Raising a lower bound a few operators at a time: 8 electrons in 6 orbitals of triplet carbonyl sulfide

Triplet carbonyl sulfide (COS, SMILES O=C=S). It lies in the xy plane. Bond lengths in Å: O–C 1.18; C–S 1.74. We keep 8 electrons in 6 localized ROHF/cc-pVDZ orbitals of the triplet, and freeze the other 22. Filled in the mean field: 1 = π(O–C), 2 = πz(O–C), 3 = pz(S). Half filled: 4 = p(S), 5 = σ*(O–C–S). Empty: 6 = πz*(O–C).

Let a_p and b_p remove an up and a down electron from orbital p, and E_pq = a_p†a_q + b_p†b_q. Then H = Σ h_pq E_pq + ½ Σ (pq|rs) (E_pq E_rs − δ_qr E_ps) is defined by these rounded integrals, with h_pq = h_qp and (pq|rs) = (qp|rs) = (rs|pq). Any others are set to zero. That can drop small repulsion integrals, apart from their mean field, which we add to h. With that and the rounding, this H is only a model of the active space. Energies are in millihartree.
h11 = −3383, h22 = −3393, h33 = −2473, h44 = −2446, h55 = −2799, h66 = −2840, h14 = 87, h15 = −157, h23 = −29, h26 = −159, h36 = 165, h45 = 91
(11|11) = 600, (11|22) = 563, (11|33) = 228, (11|44) = 232, (11|55) = 442, (11|66) = 472, (22|22) = 633, (22|33) = 225, (22|44) = 221, (22|55) = 413, (22|66) = 505, (33|33) = 456, (33|44) = 413, (33|55) = 281, (33|66) = 282, (44|44) = 474, (44|55) = 278, (44|66) = 266, (55|55) = 480, (55|66) = 457, (66|66) = 545
(12|12) = 26, (14|14) = 15, (15|15) = 115, (16|16) = 15, (23|23) = 6, (25|25) = 13, (26|26) = 134, (34|34) = 25, (35|35) = 6, (36|36) = 31, (45|45) = 10, (46|46) = 3, (56|56) = 32
(11|14) = −55, (11|15) = 94, (11|23) = −9, (11|26) = 83, (11|36) = −55, (11|45) = −20, (22|14) = −51, (22|15) = 93, (22|23) = −14, (22|26) = 110, (22|36) = −62, (22|45) = −19, (33|14) = 29, (33|15) = −27, (33|23) = 3, (33|26) = −35, (33|36) = 45, (44|14) = 35, (44|15) = −22, (44|26) = −26, (44|36) = 40, (44|45) = 2, (55|14) = −24, (55|15) = −39, (55|23) = 9, (55|26) = −24, (55|36) = −43, (55|45) = 4, (66|14) = −28, (66|15) = −12, (66|23) = 11, (66|26) = −23, (66|36) = −64, (66|45) = −2
(12|16) = 6, (12|24) = −4, (12|25) = 7, (12|35) = −3, (12|56) = 15, (13|16) = −3, (13|25) = −2, (13|34) = 4, (13|56) = 2, (14|15) = −20, (14|23) = 3, (14|26) = −20, (14|36) = 12, (14|45) = 2, (15|23) = −18, (15|26) = 97, (15|45) = −18, (16|25) = 13, (16|35) = 2, (16|46) = −3, (16|56) = −10, (23|26) = −25, (23|36) = −5, (23|45) = 2, (24|56) = −3, (25|46) = −3, (25|56) = −8, (26|36) = 3, (26|45) = −15, (34|46) = 6, (35|56) = −4, (36|45) = 2, (46|56) = 3

E₀ is the lowest energy of this finite-basis H for N↑ = 5 up and N↓ = 3 down electrons. Write u_p = a_p†a_p and d_p = b_p†b_p for the occupations. ⟨H⟩ is linear in the moments, the expectation values of normal-ordered products, which make up the reduced density matrices (RDMs). As H is real, we can take the state to be real, so that a product and its adjoint have the same moment. Minimizing ⟨H⟩ over all values of the moments that meet a chosen set of necessary conditions is a semidefinite program, and gives a lower bound (the variational 2-RDM method, or bootstrap).

The N-representability conditions that we impose are:
- Sum rules: ⟨(N↑ − 5)X⟩ = ⟨(N↓ − 3)X⟩ = 0, where X is 1, a_p†a_q or b_p†b_q.
- Box bounds: a product of occupations has a moment between 0 and 1, and any other moment is within ±0.5.
- ⟨A†A⟩ ≥ 0 for each single operator A that is a product of one or two creators or annihilators.
- The square O†O has ⟨O†O⟩ ≥ 0 for every real combination O of the operators in a chosen basis, so that their moment matrix ⟨A†B⟩ is positive semidefinite. It has a block for each way of changing N↑ and N↓: a†a (with b†b and 1), a†b, b†a, aa, ba, bb, a†a†, a†b†, b†b†, a, b, a† and b†. Complete blocks give the P (pair), Q (hole pair) and G (particle–hole) conditions.

This H is small enough to diagonalize, so we do that first. To make a trial state, we take the main kets of the exact lowest state, and optimize and round their amplitudes. This trial state, which we don't normalize, gives an upper bound. In its kets, pq creates the singlet pair a_p†b_q† + a_q†b_p†, pp creates a_p†b_p†, and a lone p creates a_p†.
ψ = 200|11 22 33 4 5⟩ − 26|11 33 66 4 5⟩ − 16|26 33 55 1 4⟩ + 8|22 36 44 1 5⟩ + 7|11 25 33 4 6⟩ − 7|33 55 66 1 4⟩ − 6|26 33 44 1 5⟩ − 5|11 22 66 4 5⟩ − 5|22 33 44 1 5⟩ − 5|22 33 55 1 4⟩ + 5|22 33 66 1 4⟩ − 4|12 33 55 4 6⟩ − 3|11 26 33 4 5⟩ − 3|22 33 66 4 5⟩ + 2|22 36 55 1 4⟩ − 2|33 44 66 1 5⟩ − |23 44 66 1 5⟩
Its energy is U ≈ −13993.919, and its correlation energy, counted from its first ket, is 38. The orbitals hold 1.98, 1.94, 2.00, 1.01, 1.02 and 0.06 electrons, each rounded separately. By the gap we mean U minus the lower bound, and by a gain or loss a rise or fall of the lower bound. We also solve with complete blocks beforehand, and use that bound and E₀ to judge our progress and decide when to stop.

We start with the operators that come nearest to annihilating ψ, those whose ⟨A†A⟩ in ψ is under 0.2 times its average over all states with this number and spin:
Block a†a: all but the constant, u1, u2, u3, u4, u5, a6†a1, a6†a2, a6†a3, a6†a4, a6†a5, d1, d2, d3, b4†b1, b4†b2, b4†b3, b5†b1, b5†b2, b5†b3, b6†b1, b6†b2 and b6†b3
Block a†b: all but a2†b1, a2†b3, a2†b6, a6†b1, a6†b2 and a6†b3
Block b†a: all but b4†a1, b4†a2, b4†a3, b4†a4, b4†a5, b5†a1, b5†a2, b5†a3, b5†a4, b5†a5, b6†a1, b6†a2, b6†a3, b6†a4 and b6†a5
Block aa: a6a1, a6a2, a6a3, a6a4, a6a5
Block ba: all but b1a1, b2a1, b3a1, b1a2, b2a2, b3a2, b1a3, b2a3, b3a3, b1a4, b2a4, b3a4, b1a5, b2a5 and b3a5
Block bb: all but b2b1, b3b1 and b3b2
Block a†b†: all but a2†b2†, a2†b4†, a2†b5†, a6†b4†, a6†b5† and a6†b6†
Block b†b†: all but b4†b5†, b4†b6† and b5†b6†
Block a: a6
Block b: b4, b5, b6
Block a†: all but a6†
Block b†: b1†, b2†, b3†
The bound is then −14740.

At each step we look for single operators or small groups that would rule out the current minimizer, and shortlist them, mainly by cheap estimates that use ψ. We try each candidate by solving again, and keep the one that raises the bound most per operator. Those that we show or work through are picked afterwards: the winner, and a sample that favours large gains and violations. Choices are made before rounding, and ties or very near ties are broken arbitrarily. Gains, losses and computed bounds follow from the rounded gaps, so a very small gain or loss shows as zero. Moments, matrix entries, weights and other diagnostics are each rounded from unrounded values, so they can disagree in the last digits, or show as zero when small. Numbers are computed in floating point unless they are called proved. Proved bounds are rounded outwards, and the windows between them come from the printed numbers, as do percentages. By the minimizer we mean the optimal moments, taken near their analytic centre if they aren't unique.

The dual solution is a certificate: it writes ⟨H⟩ as the bound plus nonnegative terms, such as weighted squares. A term's slack is its value in ψ, so the slacks add up to the gap and show where the bound, or ψ, falls short. In a tight certificate, an operator's square can therefore have a large weight only if the operator nearly annihilates ψ. A certificate's split into squares isn't unique, so squares that we quote in different places can come from different splits.

Step 1. The gap is 746. We try 31 candidates, and show 9.
Terms with most slack, taking at most one from each block: the square of a6†b3 with weight 249 has 239; 268(0.5 + ⟨a2†b2†b6a6⟩) has 101; 194(0.5 + ⟨a2†b1†b5a6⟩) has 79.
(a) The minimizer has ⟨a3†b2†b6a6⟩ = −0.5 (0.00 in ψ; coefficient 6 in ⟨H⟩, counting every term with this moment), ⟨u2u6⟩ = 0.79 (0.00 in ψ), ⟨u3u6⟩ = 0.80 (0.03 in ψ), ⟨u6⟩ = 0.93, ⟨d2⟩ = 0.57, ⟨d2d6⟩ = 0.00, ⟨u6a2†a3⟩ = 0.04 and ⟨a2†b2†b6a6⟩ = −0.5. For O = a2†a6 + a3†a6 + b6†b2,
⟨O†O⟩ = [⟨u6⟩ − ⟨u2u6⟩] + [⟨u6⟩ − ⟨u3u6⟩] + [⟨d2⟩ − ⟨d2d6⟩] − 2⟨u6a2†a3⟩ + 2⟨a2†b2†b6a6⟩ + 2⟨a3†b2†b6a6⟩ = 0.14 + 0.13 + 0.57 − 0.08 − 1.00 − 1.00 = −1.24, against 0.75 in ψ.
Adding b6†b2 would constrain ⟨a2†b2†b6a6⟩, ⟨b1†b2†b6b5⟩, ⟨b1†b2†b6b4⟩ and ⟨a3†b2†b6a6⟩, whose box-bound terms have slack 101 + 71 + 19 + 3 = 194. It gains 225.
(b) The minimizer has ⟨u2b1†b5⟩ = −0.5 (−0.02 in ψ; coefficient 186 in ⟨H⟩), ⟨d1⟩ = 0.61 (0.98 in ψ), ⟨b1†b5⟩ = 0.14 (−0.01 in ψ; coefficient −314 in ⟨H⟩), ⟨d5⟩ = 0.40, ⟨u2d1⟩ = 0.47 and ⟨u2d5⟩ = 0.29. For O = a2†b1 − a2†b5,
⟨O†O⟩ = [⟨d1⟩ − ⟨u2d1⟩] + [⟨d5⟩ − ⟨u2d5⟩] − 2[⟨b1†b5⟩ − ⟨u2b1†b5⟩] = 0.14 + 0.11 − 1.28 = −1.03, against 0.01 in ψ.
Adding a2†b1 would constrain ⟨u2b1†b5⟩ and ⟨u2b1†b4⟩, whose box-bound terms have slack 1 + 1 = 2. It gains 89.
Gains from other candidates: a6†a2 → 215; a6†b1 → 142; a1†a2†, a3†a5† and a5†a6† → 18; a2†b2† → 156; a6†b4† → 43; a6†b5† → 127; a6†b6† → 68.
We keep b6†b2, which moves an electron from πz(O–C) to πz*(O–C).

Step 2. The gap is 521. We try 29 candidates, and show 12.
Terms with most slack: the square of a6†b3 with weight 204 has 196; 194(0.5 + ⟨a2†b1†b5a6⟩) has 79; the square of a2†a6 + 0.68 b1†b5 + 0.63 b6†b2 − 0.53 u6 + … with weight 203 has 47.
(a) The minimizer has ⟨a1†b1†b6a6⟩ = −0.5 (−0.01 in ψ; coefficient 30 in ⟨H⟩), ⟨a2†b1†b4a6⟩ = 0.5 (0.03 in ψ; coefficient −40 in ⟨H⟩), ⟨u6d1⟩ = 0.55 (0.02 in ψ), ⟨d1⟩ = 0.56, ⟨d4⟩ = 0.54, ⟨d6⟩ = 0.18, ⟨u1d6⟩ = 0.17, ⟨u2d4⟩ = 0.50 and ⟨a1†b4†b6a2⟩ = −0.01. For O = a6†b1 − 0.7 a1†b6 + 0.7 a2†b4,
⟨O†O⟩ = [⟨d1⟩ − ⟨u6d1⟩] + 0.49[⟨d6⟩ − ⟨u1d6⟩] + 0.49[⟨d4⟩ − ⟨u2d4⟩] + 1.4⟨a1†b1†b6a6⟩ − 1.4⟨a2†b1†b4a6⟩ + 0.98⟨a1†b4†b6a2⟩ = 0.01 + 0.00 + 0.02 − 0.70 − 0.70 − 0.01 = −1.38, against 0.90 in ψ.
Adding a6†b1 would constrain ⟨a2†b1†b5a6⟩, ⟨a2†b1†b4a6⟩, ⟨a1†b1†b6a6⟩, ⟨a3†b1†b4a6⟩ and 2 more, whose box-bound terms have slack 79 + 19 + 15 + 11 + 13 = 137. It gains 140.
(b) The minimizer has ⟨u2u6⟩ = 0.78 (0.00 in ψ), ⟨a2†b3†b6a6⟩ = −0.5 (0.00 in ψ; coefficient 6 in ⟨H⟩), ⟨u2⟩ = 0.85, ⟨d1d4⟩ = 0.32, ⟨d3d6⟩ = 0.01 and ⟨b1†b6†b4b3⟩ = 0.01. For O = a6†a2 + 0.7 b3†b6 − 0.6 b1†b4,
⟨O†O⟩ = [⟨u2⟩ − ⟨u2u6⟩] + 0.49[⟨d6⟩ − ⟨d3d6⟩] + 0.36[⟨d4⟩ − ⟨d1d4⟩] + 1.4⟨a2†b3†b6a6⟩ − 1.2⟨a2†b1†b4a6⟩ + 0.84⟨b1†b6†b4b3⟩ = 0.07 + 0.08 + 0.08 − 0.70 − 0.60 + 0.01 = −1.06, against 0.93 in ψ.
Adding a6†a2 would constrain ⟨a2†b1†b5a6⟩, ⟨a2†b1†b4a6⟩ and ⟨a2†b3†b6a6⟩, whose box-bound terms have slack 79 + 19 + 3 = 101. It gains 118.
Gains from other candidates: u1 → 6; u2 → 53; d2 → 10; b6†b1 → 33; a2†b1 → 46; b1a2 → 38; a3†a4† and a4†a6† → 24; a2†b2† → 98; a6†b4† → 42; a6†b5† → 126.
We keep a6†b1, which moves an electron from π(O–C) to πz*(O–C) and flips its spin.

If a square averages to −v at the minimizer, forcing it up to zero should raise the bound by about kv²/2, where k is its stiffness. A new operator often gains more than that, since it allows other squares too. One extra solve gives the stiffness of every square: 1/k = gᵀ(∇²Φ)⁻¹g, where g is the gradient of that average with respect to the independent moments, and Φ = −μ Σ log det is the interior-point solver's barrier, summed over the blocks and scalar inequalities, at the central path's point with μ = gap/200. These estimates can be a poor guide, so we leave them out at steps where box bounds account for much of the gap.

Step 3. The gap is 381. We try 30 candidates, and show 13.
Slack in each block or other part of the certificate, leaving out any that rounds to zero: box bounds 87, single operators 138, a†a 52, a†b 93, b†a 2, bb 1, a†b† 5, b†b† 3.
(a) The minimizer has ⟨a4†b3†b4a6⟩ = −0.5 (0.00 in ψ; coefficient 12 in ⟨H⟩), ⟨u6⟩ = 0.88 (0.03 in ψ), ⟨u4d3⟩ = 0.33 (1.00 in ψ), ⟨u4⟩ = 0.71, ⟨d3⟩ = 0.60, ⟨d4⟩ = 0.54 and ⟨u6d4⟩ = 0.47. For O = a4†b3† + a6†b4†,
⟨O†O⟩ = [1 − ⟨u4⟩ − ⟨d3⟩ + ⟨u4d3⟩] + [1 − ⟨u6⟩ − ⟨d4⟩ + ⟨u6d4⟩] + 2⟨a4†b3†b4a6⟩ = 0.02 + 0.05 − 1.00 = −0.93, against 1.0 in ψ.
Adding a6†b4† would give the enlarged matrix the lowest eigenvalue −0.68, whose eigenvector's square has stiffness 63, which suggests a gain of 15. It gains 15.
(b) The minimizer has ⟨u2b2†b6⟩ = −0.39 (−0.01 in ψ; coefficient 220 in ⟨H⟩), ⟨u2d2⟩ = 0.52 (0.96 in ψ), ⟨u2⟩ = 0.86, ⟨d2⟩ = 0.66, ⟨d6⟩ = 0.18, ⟨u2d6⟩ = 0.18 and ⟨b2†b6⟩ = −0.01. For O = a2†b2† + 0.8 a2†b6†,
⟨O†O⟩ = [1 − ⟨u2⟩ − ⟨d2⟩ + ⟨u2d2⟩] + 0.64[1 − ⟨u2⟩ − ⟨d6⟩ + ⟨u2d6⟩] + 1.6[⟨u2b2†b6⟩ − ⟨b2†b6⟩] = 0.00 + 0.09 − 0.61 = −0.52, against 0.010 in ψ.
Adding a2†b2† would give eigenvalue −0.50 and stiffness 940, so we expect 118. It gains 95.
(c) The minimizer has ⟨u6⟩ = 0.88 (0.03 in ψ) and ⟨a1†b3†b5a6⟩ = −0.5 (0.00 in ψ; coefficient 4 in ⟨H⟩). For A = a6†b5†, B = a1†b3† and C = a5†b3†,
⟨A†A⟩ = 1 − ⟨u6⟩ − ⟨d5⟩ + ⟨u6d5⟩ = 0.05
⟨A†B⟩ = ⟨a1†b3†b5a6⟩ = −0.5, ⟨B†B⟩ = 1 − ⟨u1⟩ − ⟨d3⟩ + ⟨u1d3⟩ = 0.06
⟨A†C⟩ = ⟨a5†b3†b5a6⟩ = 0.5, ⟨B†C⟩ = −⟨a1†a5⟩ + ⟨d3a1†a5⟩ = 0.04, ⟨C†C⟩ = 1 − ⟨u5⟩ − ⟨d3⟩ + ⟨u5d3⟩ = 0.06
So O = A + 0.7B − 0.7C has ⟨O†O⟩ = −1.3, against 1.0 in ψ.
Adding a6†b5† would give eigenvalue −1.1 and stiffness 59, so we expect 36. It gains 49.
Gains from other candidates: u2 → 63; u4 → 14; a6†a3 → 33; a6†a4 → 15; a6†a5 → 17; d2 → 10; a2†b1 → 45; a6†b2 → 32; a3†a4† and a4†a6† → 24; b4†b6† → 6.
We keep a2†b2†, which puts a pair into πz(O–C).

Step 4. The gap is 286.1. We try 30 candidates, and show 12.
Terms with most slack: the square of a6†b1 − 0.84 a2†b5 + 0.19 a2†b4 − 0.13 a1†b6 + … with weight 114 has 89; the square of a2†a6 + 0.64 b1†b5 + 0.61 b6†b2 + 0.46 a5†a1 + … with weight 219 has 46.
(a) The minimizer has ⟨b1†b5⟩ = 0.33 (−0.01 in ψ; coefficient −314 in ⟨H⟩) and ⟨u2d1⟩ = 0.42 (0.96 in ψ). For A = a2†b1† and B = a2†b5†,
⟨A†A⟩ = 1 − ⟨u2⟩ − ⟨d1⟩ + ⟨u2d1⟩ = 0.00
⟨A†B⟩ = −⟨b1†b5⟩ + ⟨u2b1†b5⟩ = −0.50, ⟨B†B⟩ = 1 − ⟨u2⟩ − ⟨d5⟩ + ⟨u2d5⟩ = 0.00
So O = A + B has ⟨O†O⟩ = −1.0, against 0.01 in ψ.
Adding a2†b5† gains 68.1.
(b) The minimizer has ⟨a3†b3†b6a6⟩ = −0.5 (−0.02 in ψ; coefficient 62 in ⟨H⟩), ⟨u3u6⟩ = 0.75 (0.03 in ψ), ⟨u3⟩ = 0.90, ⟨d6⟩ = 0.07 and ⟨d3d6⟩ = 0.02. For O = b3†b6 + 0.9 a6†a3,
⟨O†O⟩ = [⟨d6⟩ − ⟨d3d6⟩] + 0.81[⟨u3⟩ − ⟨u3u6⟩] + 1.8⟨a3†b3†b6a6⟩ = 0.05 + 0.12 − 0.90 = −0.73, against 0.74 in ψ.
Adding a6†a3 gains 32.9.
Gains from other candidates: u4 → 24.2; a6†a2 → 45.2; b5†b3 → 7.9; b6†b3 → 37.5; a6†b2 → 30.7; b3a3 → 20.7; a1†a2† and a2†a5† → 20.5; a3†a4† and a4†a6† → 24.1; a6†b5† → 51.9; a6†b6† → 59.7.
We keep a2†b5†, which puts a pair into πz(O–C) and σ*(O–C–S). The new certificate has a2†b5† in the square of a2†b5† + 0.64 a2†b1† + 0.3 a3†b5† − 0.29 a6†b1† + …, with weight 151, and its cross terms with a2†b5† supply −194 of the coefficient −314 of ⟨b1†b5⟩ in ⟨H⟩.

In tables, O combines the new operators, and perhaps some already in the basis, so that its square has a negative average at the minimizer.

Step 5. The gap is 218.0. We try 29 candidates, and show 11.
The off-diagonal moments that lower the minimizer's energy most, relative to ψ, are ⟨d2a2†a6⟩ = −0.45 (−0.04 in ψ; coefficient 220 in ⟨H⟩), ⟨d1a2†a6⟩ = −0.49 (−0.05 in ψ; coefficient 166 in ⟨H⟩) and ⟨u1a2†a6⟩ = −0.5 (−0.04 in ψ; coefficient 154 in ⟨H⟩).
The minimizer has ⟨a4†b2†b5a6⟩ = 0.5 (0.00 in ψ; coefficient −6 in ⟨H⟩), ⟨a5†b2†b4a6⟩ = 0.5 (0.00 in ψ; coefficient −6 in ⟨H⟩), ⟨u5d4⟩ = 0.71 (0.01 in ψ), ⟨d2⟩ = 0.92, ⟨d4⟩ = 0.73, ⟨d5⟩ = 0.33, ⟨u4d5⟩ = 0.33, ⟨u6d2⟩ = 0.56 and ⟨a4†b4†b5a5⟩ = 0.00. For O = a6†b2 + 0.9 a4†b5 + 0.9 a5†b4,
⟨O†O⟩ = [⟨d2⟩ − ⟨u6d2⟩] + 0.81[⟨d5⟩ − ⟨u4d5⟩] + 0.81[⟨d4⟩ − ⟨u5d4⟩] − 1.8⟨a4†b2†b5a6⟩ − 1.8⟨a5†b2†b4a6⟩ − 1.62⟨a4†b4†b5a5⟩ = 0.36 + 0.00 + 0.02 − 0.90 − 0.90 + 0.00 = −1.42, against 1.0 in ψ.
Adding a6†b2 would constrain ⟨a1†b2†b5a6⟩, ⟨a5†b2†b5a6⟩, ⟨a4†b2†b5a6⟩ and ⟨a5†b2†b4a6⟩, whose box-bound terms have slack 13 + 7 + 3 + 3 = 26. It gains 27.2.
Other candidates:
add | O | ⟨O†O⟩ | in ψ | gain
u4 | a2†a6 + 0.8 a3†a6 + 0.8 u4 + 0.6 b1†b4 | −0.63 | 0.62 | 15.4
b4†b1 | b3†b6 + b4†b1 | −0.88 | 0.90 | 29.0
b6†b3 | b6†b3 + 0.9 a3†a6 + 0.8 a2†a6 | −1.2 | 0.95 | 41.3
a6†b3 | a3†b6 − a6†b3 | −1.0 | 0.92 | 44.8
b3a3 | b6a6 + 0.8 b3a3 | −0.57 | 0.62 | 24.8
b2b1 | b6b5 + 0.6 b2b1 | −0.26 | 0.26 | 12.6
a2†b4† | a2†b1† − a2†b4† | −0.51 | 0.036 | 16.9
a6†b4† | a5†b2† − 0.9 a6†b4† | −0.82 | 0.78 | 19.7
a6†b5† | a6†b5† + 0.8 a1†b2† − 0.8 a4†b2† | −1.4 | 0.93 | 48.3
a6†b6† | a3†b3† + a6†b6† + 0.8 a2†b3† | −1.4 | 0.91 | 47.7
We keep a6†b5†, which puts a pair into σ*(O–C–S) and πz*(O–C).

Step 6. The gap is 169.7. We try 29 candidates, and show 7.
add | O | ⟨O†O⟩ | in ψ | gain
u4 | a3†a6 + 0.9 u4 − 0.9 b3†b6 − 0.6 d4 − 0.6 d5 | −0.36 | 0.79 | 8.4
a6†a3 | b3†b6 + 0.7 a6†a3 | −0.45 | 0.44 | 27.9
b6†b1 | b3†b5 − 0.9 b2†b5 + 0.9 b6†b1 | −0.91 | 0.65 | 9.6
b6†b3 | b6†b3 + 0.9 a3†a6 + 0.8 a2†a6 | −1.2 | 0.95 | 41.0
a6†b3 | a3†b6 − a6†b3 | −1.0 | 0.92 | 37.2
a6†b4† | a4†b3† + 0.9 a6†b4† | −0.84 | 0.78 | 20.6
a6†b6† | a3†b3† + 0.7 a6†b6† | −0.52 | 0.44 | 45.8
We keep a6†b6†, which puts a pair into πz*(O–C). To see why a2†b2† and a6†b6† go together, note that a2†b2†|11 33 66 4 5⟩ = a6†b6†|11 22 33 4 5⟩. These kets have amplitudes −26 and 200 in ψ, so they cancel in a2†b2† + 0.13 a6†b6†. Its square averages to 0.0016 in ψ, against 0.017 for a2†b2† alone. The new certificate has a6†b6† in the square of a2†b2† + 0.57 a3†b3† + 0.3 a6†b6† + 0.29 a1†b1† + …, with weight 182, and its cross terms with a6†b6† supply all of the coefficient 62 of ⟨a3†b3†b6a6⟩ in ⟨H⟩.

Step 7. The gap is 123.9. We try 30 candidates.
Slack by part: box bounds 22, single operators 7, a†a 43, a†b 17, bb 1, a†b† 31, b†b† 3.
Terms with most slack: the square of b1†b5 + 0.91 a2†a6 + 0.71 a5†a1 + 0.7 b6†b2 + … with weight 120 has 35; the square of a2†b1† + 0.59 a6†b5† − 0.45 a3†b5† + 0.41 a3†b1† + … with weight 94 has 21; the square of a3†b1 + 0.75 a6†b1 + 0.72 a2†b4 − 0.66 a2†b5 + … with weight 42 has 16.
Off the diagonal, the energy is lowered most by ⟨b1†b2†b6b5⟩ = −0.49 (−0.07 in ψ; coefficient 168 in ⟨H⟩), ⟨b4†b5⟩ = −0.23 (−0.01 in ψ; coefficient 182 in ⟨H⟩), ⟨u2b3†b6⟩ = 0.22 (0.00 in ψ; coefficient −124 in ⟨H⟩) and ⟨b1†b4⟩ = −0.11 (0.02 in ψ; coefficient 174 in ⟨H⟩).
As a check, we then solve for each operator not yet in block a†a, with these gains: the constant → 8.0; u1 → 12.9; u2 → 19.5; u3 → 3.9; u4 → 9.0; u5 → 8.4; a6†a1 → 1.3; a6†a2 → 11.9; a6†a3 → 1.0; a6†a4 → 5.8; a6†a5 → 3.2; d1 → 16.2; d2 → 8.9; d3 → 5.8; b4†b1 → 26.8; b4†b2 → 6.6; b4†b3 → 21.3; b5†b1 → 30.9; b5†b2 → 13.9; b5†b3 → 2.8; b6†b1 → 13.3; b6†b3 → 15.0.
And for each not yet in block a†b: a2†b1 → 7.8; a2†b3 → 0.2; a2†b6 → 1.2; a6†b2 → 3.3; a6†b3 → 9.3.
And for each not yet in block ba: b1a1 → 0.0; b2a1 → 0.0; b3a1 → 0.0; b1a2 → 0.0; b2a2 → 0.0; b3a2 → 0.4; b1a3 → 0.0; b2a3 → 0.0; b3a3 → 0.5; b1a4 → 0.0; b2a4 → 0.0; b3a4 → 3.9; b1a5 → 0.0; b2a5 → 0.1; b3a5 → 0.1.
And for each not yet in block bb: b2b1 → 25.1; b3b1 → 16.7; b3b2 → 2.5.
The best of these is also the best of our candidates. We keep b5†b1, which moves an electron from π(O–C) to σ*(O–C–S). The new certificate has b5†b1 in the square of a2†a6 + 0.79 b2†b6 + 0.52 a5†a1 + 0.43 b5†b1 + …, with weight 153, and its cross terms with b5†b1 supply 103 of the coefficient 168 of ⟨b1†b2†b6b5⟩ in ⟨H⟩.

Step 8. The gap is 93.0. We try 29 candidates, and show 6.
add | lowest eigenvector of the enlarged matrix | eigenvalue −v | eigenvector's square in ψ | k | kv²/2 | gain
b4†b1 | 0.7 b4†b1 + 0.6 b3†b6 − 0.3 b2†b6 − 0.2 a2†a6 + … | −0.51 | 0.39 | 500 | 65 | 28.2
b4†b3 | 0.7 b4†b3 − 0.5 b1†b6 + 0.4 a4†a6 − 0.3 b4†b6 + … | −0.62 | 0.42 | 310 | 60 | 20.8
b3b1 | 0.7 b6b4 + 0.6 b3b1 − 0.3 b6b1 − 0.2 b4b3 + … | −0.44 | 0.36 | 380 | 37 | 13.3
a3†a4†, a4†a6† | 0.7 a3†a4† − 0.7 a4†a6† | −0.16 | 0 | 1100 | 14 | 13.5
a6†b4† | 0.7 a6†b4† − 0.5 a5†b2† + 0.5 a4†b3† − 0.2 a2†b1† + … | −0.71 | 0.45 | 150 | 38 | 19.8
b4†b6† | 0.6 b4†b6† + 0.5 b1†b3† − 0.4 b3†b4† − 0.3 b1†b2† + … | −0.51 | 0.37 | 380 | 49 | 19.2
We keep b4†b1, which moves an electron from π(O–C) to p(S).

Step 9. The gap is 64.8. We try 29 candidates.
Slack by part: box bounds 9, a†a 33, a†b 2, bb 1, a†b† 18, b†b† 2.
Terms with most slack: the square of a2†a6 + 0.69 b2†b6 + 0.53 a5†a1 + 0.39 b5†b1 + … with weight 168 has 18; the square of a3†b3† + 0.81 a2†b2† + 0.66 a6†b6† − 0.5 a2†b6† + … with weight 45 has 11; 12(0.5 + ⟨a4†b3†b4a6⟩) has 6.
Off the diagonal, the energy is lowered most by ⟨b1†b2†b6b5⟩ = −0.29 (−0.07 in ψ; coefficient 168 in ⟨H⟩), ⟨u2b3†b6⟩ = 0.26 (0.00 in ψ; coefficient −124 in ⟨H⟩) and ⟨d2a2†a6⟩ = −0.18 (−0.04 in ψ; coefficient 220 in ⟨H⟩).
As a check, we then solve for each operator not yet in block a†a, with these gains: the constant → 9.0; u1 → 12.5; u2 → 18.1; u3 → 3.3; u4 → 3.9; u5 → 6.6; a6†a1 → 1.6; a6†a2 → 5.3; a6†a3 → 0.7; a6†a4 → 4.5; a6†a5 → 5.0; d1 → 12.6; d2 → 12.1; d3 → 5.0; b4†b2 → 2.7; b4†b3 → 10.2; b5†b2 → 1.7; b5†b3 → 1.5; b6†b1 → 2.4; b6†b3 → 3.9.
And for each not yet in block b†a: b4†a1 → 0.0; b4†a2 → 1.4; b4†a3 → 0.0; b4†a4 → 3.5; b4†a5 → 1.9; b5†a1 → 0.0; b5†a2 → 0.0; b5†a3 → 0.0; b5†a4 → 0.0; b5†a5 → 0.0; b6†a1 → 0.0; b6†a2 → 0.0; b6†a3 → 0.0; b6†a4 → 0.0; b6†a5 → 0.0.
The best of these is also the best of our candidates. We keep u2, which counts the up electrons in πz(O–C).

Step 10. The gap is 46.7. We try 29 candidates, and show 8.
Terms with most slack: the square of a2†a6 + 0.81 b2†b6 + 0.52 a5†a1 + 0.4 b1†b5 + … with weight 156 has 12; 12(0.5 + ⟨a4†b3†b4a6⟩) has 6; the square of a2†b2† + 0.82 a3†b3† + 0.31 a6†b2† + 0.29 a6†b6† + … with weight 190 has 3.8.
Off the diagonal, the energy is lowered most by ⟨b1†b2†b6b5⟩ = −0.28 (−0.07 in ψ; coefficient 168 in ⟨H⟩), ⟨a3†a6⟩ = −0.08 (0.00 in ψ; coefficient 330 in ⟨H⟩), ⟨b1†b4⟩ = −0.09 (0.02 in ψ; coefficient 174 in ⟨H⟩) and ⟨u4a3†a6⟩ = −0.20 (0.00 in ψ; coefficient 68 in ⟨H⟩).
add | eigenvector | −v | in ψ | k | kv²/2 | gain
d2 | 0.5 u2 − 0.5 d2 − 0.5 b1†b4 − 0.3 u6 + … | −0.10 | 0.040 | 470 | 2.4 | 5.1
d3 | 0.5 d3 − 0.4 u2 + 0.3 d4 + 0.3 a3†a6 + … | −0.16 | 0.082 | 660 | 8.4 | 17.5
a2†b1 | 0.7 a2†b1 + 0.7 a2†b4 + 0.1 a3†b5 + 0.1 a6†b5 + … | −0.14 | 0.005 | 400 | 3.9 | 5.3
a6†b3 | 0.7 a4†b4 − 0.6 a6†b3 + 0.2 a3†b3 + 0.1 a3†b6 + … | −0.31 | 0.35 | 420 | 20 | 5.3
a1†a2†, a2†a5† | 0.7 a1†a2† − 0.7 a2†a5† | −0.044 | 0 | 4100 | 4.0 | 4.4
a3†a4†, a4†a6† | 0.7 a3†a4† − 0.7 a4†a6† | −0.12 | 0 | 1100 | 7.9 | 8.4
a6†b4† | 0.6 a6†b4† + 0.6 a4†b3† − 0.6 a5†b2† + 0.05 a3†b1† + … | −0.51 | 0.33 | 240 | 31 | 8.6
b5†b6† | 0.9 b1†b2† + 0.3 b5†b6† + 0.3 b1†b6† − 0.2 b2†b5† + … | −0.090 | 0.058 | 3200 | 13 | 11.9
We keep d3, which counts the down electrons in pz(S). Note that u2|11 22 33 4 5⟩ = d3|11 22 33 4 5⟩. So this ket of ψ is annihilated by u2 − d3. Its square averages to 0.032 in ψ, against 1.0 for u2 alone. The new certificate has d3 in the square of a2†a6 − 0.74 d4 + 0.66 u2 − 0.6 d3 + …, with weight 129.

Step 11. The gap is 29.17. We try 29 candidates, and show 8.
Off the diagonal, the energy is lowered most by ⟨a2†a6⟩ = 0.01 (−0.04 in ψ; coefficient −318 in ⟨H⟩), ⟨b1†b2†b6b5⟩ = −0.17 (−0.07 in ψ; coefficient 168 in ⟨H⟩), ⟨u2b1†b4⟩ = 0.15 (0.02 in ψ; coefficient −102 in ⟨H⟩) and ⟨u1b1†b4⟩ = 0.12 (0.02 in ψ; coefficient −110 in ⟨H⟩).
add | O | ⟨O†O⟩ | in ψ | gain
a6†a5 | b2†b4 − 0.5 a6†a5 | −0.26 | 0.24 | 2.44
b4†b3 | a4†a6 + 0.5 b4†b3 | −0.26 | 0.25 | 6.84
a2†b1 | a3†b5 + 0.6 a2†b1 + 0.6 a6†b5 | −0.013 | 0.0009 | 0.69
a6†b3 | a4†b4 − 0.5 a6†b3 | −0.28 | 0.24 | 5.77
b4†a4 | b3†a6 − 0.5 b4†a4 | −0.23 | 0.25 | 4.02
b3a4 | b4a6 + 0.5 b3a4 | −0.20 | 0.25 | 2.82
b3a4, b2a5 | b4a6 + 0.4 b3a4 − 0.4 b2a5 | −0.43 | 0.32 | 5.43
a6†b4† | a4†b3† + 0.5 a6†b4† | −0.29 | 0.24 | 10.50
We keep a6†b4†, which puts a pair into p(S) and πz*(O–C).

Step 12. The gap is 18.67. We try 29 candidates, and show 9.
Off the diagonal, the energy is lowered most by ⟨a2†a6⟩ = 0.01 (−0.04 in ψ; coefficient −318 in ⟨H⟩), ⟨b1†b2†b6b5⟩ = −0.15 (−0.07 in ψ; coefficient 168 in ⟨H⟩) and ⟨a2†b2†b6a6⟩ = −0.148 (−0.123 in ψ; coefficient 268 in ⟨H⟩).
add | eigenvector | −v | in ψ | k | kv²/2 | gain
a6†a2 | 0.8 b2†b6 + 0.4 b1†b5 − 0.2 b3†b6 + 0.2 a6†a2 + … | −0.024 | 0.011 | 3000 | 0.86 | 5.84
b4†b3 | 0.8 b1†b6 + 0.3 b4†b6 − 0.3 b1†b2 − 0.2 b4†b3 + … | −0.026 | 0.029 | 1000 | 0.34 | 0.75
b6†b3 | 0.7 b1†b4 + 0.6 a3†a6 − 0.2 u2 + 0.2 b6†b3 + … | −0.022 | 0.023 | 990 | 0.24 | 1.38
a2†b1 | 0.6 a2†b1 + 0.5 a3†b5 + 0.3 a6†b5 − 0.3 a3†b4 + … | −0.010 | 0.0026 | 1100 | 0.06 | 0.35
a2†b6, a6†b2 | 0.9 a2†b6 − 0.2 a4†b5 − 0.2 a6†b2 − 0.2 a2†b2 + … | −0.029 | 0.0029 | 2000 | 0.84 | 1.87
b2a2 | b6a6 − 0.2 b6a2 + 0.1 b2a2 − 0.1 b2a6 + … | −0.013 | 0.0029 | 2400 | 0.20 | 0.44
b2b1 | 0.9 b6b5 + 0.2 b5b3 + 0.2 b2b1 + 0.2 b6b1 + … | −0.0094 | 0.011 | 1800 | 0.08 | 0.23
a1†a2†, a1†a3† | 0.7 a1†a2† − 0.7 a1†a3† | −0.011 | 0 | 3000 | 0.18 | 0.43
b5†b6† | b1†b2† + 0.2 b1†b6† + 0.1 b5†b6† − 0.1 b2†b5† + … | −0.019 | 0.0064 | 6100 | 1.1 | 2.45
We keep a6†a2, which moves an electron from πz(O–C) to πz*(O–C). Note that b2†b6|11 33 66 4 5⟩ = a6†a2|11 22 33 4 5⟩. These kets have amplitudes −26 and 200 in ψ, so they cancel in b2†b6 + 0.13 a6†a2. Its square averages to 0.0089 in ψ, against 0.025 for b2†b6 alone.

Step 13. The gap is 12.83. We try 30 candidates.
Slack by part: single operators 0.3, a†a 6.4, a†b 0.6, bb 0.7, a†b† 3.9, b†b† 0.9.
Terms with most slack: the square of a2†a6 + 0.85 b2†b6 + 0.56 b1†b5 + 0.48 u2 + … with weight 212 has 2.2; the square of a3†b3† + 0.3 a1†b1† + 0.3 a2†b2† − 0.22 a5†b1† + … with weight 234 has 1.8.
Off the diagonal, the energy is lowered most by ⟨b1†b2†b6b5⟩ = −0.14 (−0.07 in ψ; coefficient 168 in ⟨H⟩), ⟨u2b1†b4⟩ = 0.07 (0.02 in ψ; coefficient −102 in ⟨H⟩), ⟨u1b1†b4⟩ = 0.07 (0.02 in ψ; coefficient −110 in ⟨H⟩) and ⟨d2b1†b4⟩ = 0.07 (0.02 in ψ; coefficient −94 in ⟨H⟩).
As a check, we then solve for each operator not yet in block a†a, with these gains: the constant → 1.90; u1 → 2.77; u3 → 0.56; u4 → 0.29; u5 → 1.81; a6†a1 → 0.05; a6†a3 → 0.64; a6†a4 → 0.09; a6†a5 → 0.09; d1 → 0.70; d2 → 1.81; b4†b2 → 0.05; b4†b3 → 1.05; b5†b2 → 0.66; b5†b3 → 0.10; b6†b1 → 0.68; b6†b3 → 1.43.
And for each not yet in block a†b: a2†b1 → 0.20; a2†b3 → 0.27; a2†b6 → 0.49; a6†b2 → 0.23; a6†b3 → 0.83.
And for each not yet in block ba: b1a1 → 0.00; b2a1 → 0.00; b3a1 → 0.00; b1a2 → 0.00; b2a2 → 0.04; b3a2 → 0.00; b1a3 → 0.00; b2a3 → 0.00; b3a3 → 0.00; b1a4 → 0.00; b2a4 → 0.00; b3a4 → 0.00; b1a5 → 0.00; b2a5 → 0.00; b3a5 → 0.00.
And for each not yet in block bb: b2b1 → 0.10; b3b1 → 0.13; b3b2 → 0.01.
And for each not yet in block a†b†: a2†b4† → 0.39.
And for each not yet in block b†b†: b4†b5† → 0.05; b4†b6† → 0.39; b5†b6† → 2.27.
The best of these is also the best of our candidates. We keep u1, which counts the up electrons in π(O–C). Note that d3|11 22 33 4 5⟩ = u1|11 22 33 4 5⟩. So this ket of ψ is annihilated by d3 − u1. Its square averages to 0.003 in ψ, against 1.0 for d3 alone. The new certificate has u1 in the square of d4 + 0.83 d3 − 0.6 u1 − 0.57 a2†a6 + …, with weight 179.

Step 14. The gap is 10.06. We try 30 candidates, and show 12.
(a) The minimizer has ⟨b1†b3†b6b4⟩ = −0.171 (−0.04 in ψ; coefficient 24 in ⟨H⟩), ⟨d3⟩ = 0.94, ⟨d6⟩ = 0.038, ⟨d1d6⟩ = 0.032 and ⟨d3d4⟩ = 0.01. For O = b1†b6 − 0.2 b4†b3,
⟨O†O⟩ = [⟨d6⟩ − ⟨d1d6⟩] + 0.04[⟨d3⟩ − ⟨d3d4⟩] + 0.4⟨b1†b3†b6b4⟩ = 0.006 + 0.037 − 0.068 = −0.025, against 0.035 in ψ.
Adding b4†b3 would give eigenvalue −0.030 and stiffness 1400, so we expect 0.63. It gains 1.18.
(b) The minimizer has ⟨u6⟩ = 0.08 (0.03 in ψ) and ⟨u5a3†a6⟩ = 0.012 (−0.001 in ψ; coefficient −78 in ⟨H⟩). For A = a5†a6†, B = a3†a5† and C = a2†a5†,
⟨A†A⟩ = 1 − ⟨u5⟩ − ⟨u6⟩ + ⟨u5u6⟩ = 0
⟨A†B⟩ = ⟨a3†a6⟩ − ⟨u5a3†a6⟩ = −0.012, ⟨B†B⟩ = 1 − ⟨u3⟩ − ⟨u5⟩ + ⟨u3u5⟩ = 0
⟨A†C⟩ = ⟨a2†a6⟩ − ⟨u5a2†a6⟩ = 0.007, ⟨B†C⟩ = −⟨a2†a3⟩ + ⟨u5a2†a3⟩ = 0.002, ⟨C†C⟩ = 1 − ⟨u2⟩ − ⟨u5⟩ + ⟨u2u5⟩ = 0
So O = A + 0.9B − 0.6C has ⟨O†O⟩ = −0.032, against 0 in ψ.
Adding a2†a5†, a3†a5† and a5†a6† would give eigenvalue −0.015 and stiffness 1400, so we expect 0.16. They gain 0.50.
(c) The minimizer has ⟨d1d2⟩ = 0.927 (0.958 in ψ), ⟨b1†b2†b6b5⟩ = −0.131 (−0.07 in ψ; coefficient 168 in ⟨H⟩), ⟨d1⟩ = 0.963, ⟨d2⟩ = 0.960, ⟨d5⟩ = 0.03 and ⟨d5d6⟩ = 0.01. For O = b1†b2† + 0.1 b5†b6†,
⟨O†O⟩ = [1 − ⟨d1⟩ − ⟨d2⟩ + ⟨d1d2⟩] + 0.01[1 − ⟨d5⟩ − ⟨d6⟩ + ⟨d5d6⟩] + 0.2⟨b1†b2†b6b5⟩ = 0.0040 + 0.0094 − 0.0262 = −0.0128, against 0.0029 in ψ.
Adding b5†b6† would give eigenvalue −0.016 and stiffness 6900, so we expect 0.88. It gains 1.68.
Gains from other candidates: d1 → 0.50; b5†b3 → 0.08; b6†b3 → 1.43; a2†b1 → 0.38; a2†b3 → 0.24; a2†b6, a6†b2 and a6†b3 → 1.91; a6†b2 → 0.29; b2b1 → 0.30; a3†a5† and a5†a6† → 0.36.
We keep b5†b6†, which puts a pair into σ*(O–C–S) and πz*(O–C). Note that b1†b2†|26 33 55 1 4⟩ = b5†b6†|11 22 33 4 5⟩. These kets have amplitudes −16 and 200 in ψ, so they cancel in b1†b2† + 0.08 b5†b6†. Its square averages to 0.0025 in ψ, against 0.0083 for b1†b2† alone. The new certificate has b5†b6† in the square of b1†b2† − 0.24 b2†b5† + 0.16 b1†b6† + 0.1 b5†b6† + …, with weight 173, and its cross terms with b5†b6† supply 36 of the coefficient 168 of ⟨b1†b2†b6b5⟩ in ⟨H⟩.

Steps 15 to 22, showing only what we keep:
step | gap | add | O | ⟨O†O⟩ | in ψ | gain
15 | 8.38 | b6†b3 | b1†b4 + 0.7 a3†a6 + 0.4 a2†a6 + 0.2 b6†b3 | −0.024 | 0.025 | 1.18
16 | 7.20 | u5 | a3†a6 − u5 + d3 + 0.8 d4 | −0.027 | 0.0055 | 0.97
17 | 6.23 | d2 | d2 + d6 − 0.6 u5 − 0.4 u2 − 0.4 d4 | −0.0087 | 0.0087 | 0.76
18 | 5.47 | a6†b3 | a3†b6 − 0.06 a6†b3 | −0.0029 | 0.0012 | 0.47
19 | 5.00 | a6†a3 | (no short one found with round coefficients and a sizeable violation) | – | – | 0.35
20 | 4.65 | a2†b6, a6†b2 | a2†b6 − 0.5 a5†b4 − 0.15 a6†b2 | −0.0062 | 0.0021 | 0.62
21 | 4.03 | b4†b6† | b1†b2† − 0.7 b1†b3† − 0.1 b4†b6† + 0.1 b5†b6† | −0.0051 | 0.0038 | 0.34
22 | 3.69 | b4†b3, b5†b2 | b1†b6 − 0.1 b4†b3 − 0.1 b5†b2 | −0.0083 | 0.0078 | 0.51

With 24 operators added, the bound is −13997.10 and the gap is 3.18. We stop here to keep the program small.

To judge what completing one block would gain, we can add up kv²/2 over the negative eigenvectors that it would have at the last minimizer:
block | lowest eigenvalue | Σ kv²/2 | gain
a†a | −0.0082 | 0.14 | 0.69
a†b | −0.0061 | 0.04 | 0.20
b†a | 0.0023 | 0 | 0.00
aa | 0.014 | 0 | 0.00
ba | 0.0011 | 0 | 0.00
bb | −0.0025 | 0.03 | 0.04
a†a† | −0.0021 | 0.06 | 0.20
a†b† | −0.0081 | 0.02 | 0.19
b†b† | −0.00026 | <0.01 | 0.00
Completing every block, which gives all of P, Q and G, would leave a gap of 2.136. Adding the T1 and T2 conditions as well, ⟨O†O + OO†⟩ ≥ 0 for every cubic O, would leave 0.378.

The sum-of-squares certificate for the conditions that we chose, rounded to rational numbers and verified in exact arithmetic, proves E₀ ≥ −13997.11. These are some of its main squares:
weight | operator | slack
279 | a2†b2† + 0.23 a2†b6† − 0.22 a3†b2† + 0.18 a6†b2† + … | 0.001
270 | a2†a6 + 0.78 b2†b6 + 0.52 b1†b5 − 0.44 d3 + … | 0.44
187 | d4 + 0.95 d3 + 0.56 a3†a6 − 0.5 u2 + … | 0.48
146 | a2†b6 + 0.3 a6†b6 − 0.17 a4†b1 − 0.15 a1†b1 + … | 0.02
129 | a2†b1† + 0.39 a2†b5† − 0.18 a6†b1† − 0.14 a3†b1† + … | 0.08
61 | d6 + d2 − 0.62 u1 + 0.54 a3†a2 + … | 0.32
Since a3†b2† puts an electron into the nearly full pz(S), it nearly annihilates ψ, and its square averages to about 0 there.

With the trial state, we have proved −13997.11 ≤ E₀ ≤ −13993.91, a window of 3.20, or 8.4% of ψ's correlation energy. Our earlier diagonalization gave E₀ ≈ −13994.30, so the lower bound is off by 2.81 and the upper by 0.39.